Temple and Lehmann bounds for the attractive Hellmann potential in the p wave

In the continuum in three dimensions, H = −½∇² + V(r) in atomic units, with V(r) = −(1 + 4e^(−5r))/r. Bound the lowest level E with ℓ = 1, using N-term polynomials in r times r² e^(−0.5r) or in r² times r² e^(−0.05r²) as reduced radial functions. Errors are relative to the binding energy.

Bounds are rounded outwards (lower ones down, upper ones up), and Temple's parameter ρ is rounded down. Errors and the gap come from the printed numbers.

Temple's bound, E ≥ ⟨H⟩ − σ²/(ρ − ⟨H⟩) with σ² = ⟨H²⟩ − ⟨H⟩², follows from (H − E)(H − ρ) ≥ 0. It needs a ρ above ⟨H⟩ and no higher than the rest of this sector's spectrum. Interval arithmetic shows V + 1/r² ≥ −0.05709 + 0.002208/sinh²(0.16r) − 0.23678592 sech²(0.16r). That Pöschl–Teller potential, a constant plus ½[α²s(s − 1)/sinh²(αr) − α²b(b + 1) sech²(αr)] with α = 0.16, s = 1.15 and b = 3.83, adds ½[−α²(b − s − 2n)²] to that constant for n nodes. It therefore has its second level at −0.05709 + ½[−(0.16·0.68)²] ≈ −0.06301, so take ρ = −0.064. For reference, node counting gives −0.1258981 < E < −0.1258980. The tables give the N-term Ritz upper bound, that state's variance and Temple bound, and Lehmann's lower bound. Brackets give errors from the middle of the node count's interval.

For u = r² e^(−0.5r), Hu/u = −0.125 − 4e^(−5r)/r. ⟨e^(−5r)/r⟩ = 1/5184 ≈ 0.000192901, so ⟨H⟩ ≈ −0.125772. The square is 0.015625 + e^(−5r)/r + 16e^(−10r)/r², so ⟨H²⟩ ≈ 0.0156250 + 0.0001929 + 0.0010018 ≈ 0.0168197 and σ² ≈ 0.001001. Temple subtracts 0.001001/0.06177 ≈ 0.01621.
With u normalized and ru added, the matrices of 1, H and H² are S ≈ [[1, 5], [5, 30]], H ≈ [[−0.125772, −0.625514], [−0.625514, −3.25043]] and G ≈ [[0.0168197, 0.0812274], [0.0812274, 0.429862]]. From the unrounded entries, Ritz's equation is λ² + 0.1536866λ + 0.003508672 ≈ 0. Lehmann's bound, the best Temple bound in the span, is the root below ρ of det(G − ρH − λ(H − ρS)), here λ² − 0.01795054λ − 0.02227983 ≈ 0.
N | Ritz | its σ² | its Temple bound | Lehmann
1 | −0.12577 (0.10%) | 0.00100 | −0.142 (13%) | −0.142 (13%)
2 | −0.12579 (0.086%) | 0.00103 | −0.143 (14%) | −0.141 (12%)
3 | −0.125806 (0.073%) | 0.00103 | −0.143 (14%) | −0.1355 (7.6%)
4 | −0.125818 (0.064%) | 0.001003 | −0.143 (14%) | −0.1355 (7.6%)
6 | −0.125840 (0.046%) | 0.000909 | −0.141 (12%) | −0.1340 (6.4%)
8 | −0.125857 (0.033%) | 0.000775 | −0.139 (10%) | −0.1327 (5.4%)
At N = 8 (80 ms), the Ritz state's innermost 1% of probability carries 99% of σ², and its outermost 1% carries under 1%. The node count's ρ = −0.0559 would take Lehmann's bound to −0.125995 (0.077%).

For u = r² e^(−0.05r²), Hu/u = −1/r + 0.25 − 0.005r² − 4e^(−5r)/r. ⟨1/r⟩ = 2√10/(15√π) ≈ 0.237883, ⟨r²⟩ = 25 and ⟨e^(−5r)/r⟩ ≈ 0.0000423000, so ⟨H⟩ ≈ −0.113052. The square is 1/r² − 0.5/r + 0.0625 + 0.01r − 0.0025r² + 0.000025r⁴ + 8e^(−5r)/r² − 2e^(−5r)/r + 0.04r e^(−5r) + 16e^(−10r)/r², so ⟨H²⟩ ≈ 0.0666667 − 0.1189416 + 0.0625000 + 0.0475766 − 0.0625000 + 0.0218750 + 0.0005814 − 0.0000846 + 0.0000012 + 0.0001504 ≈ 0.017825 and σ² ≈ 0.005044. Temple subtracts 0.005044/0.04905 ≈ 0.1028.
Adding r²u gives S ≈ [[1, 25], [25, 875]], H ≈ [[−0.113052, −2.88279], [−2.88279, −70.8551]] and G ≈ [[0.0178252, 0.396764], [0.396764, 11.6037]]. From the unrounded entries, Ritz's equation is λ² + 0.102546λ − 0.00120052 ≈ 0. Lehmann's is λ² + 0.0441969λ − 0.0325042 ≈ 0.
N | Ritz | its σ² | its Temple bound | Lehmann
1 | −0.113 (10%) | 0.00504 | −0.216 (72%) | −0.216 (72%)
2 | −0.113 (10%) | 0.00484 | −0.212 (68%) | −0.204 (62%)
3 | −0.1215 (3.5%) | 0.00376 | −0.187 (49%) | −0.166 (32%)
4 | −0.1217 (3.3%) | 0.00385 | −0.189 (50%) | −0.164 (30%)
6 | −0.1237 (1.7%) | 0.00351 | −0.183 (45%) | −0.153 (22%)
8 | −0.1244 (1.2%) | 0.00331 | −0.180 (43%) | −0.147 (17%)
At N = 8 (1.8 s), the Ritz state's innermost 1% of probability carries 82% of σ², and its outermost 1% carries 1%.

With ρ = −0.064, the tables give at best −0.1327 ≤ E ≤ −0.125857, a gap of 5.4%.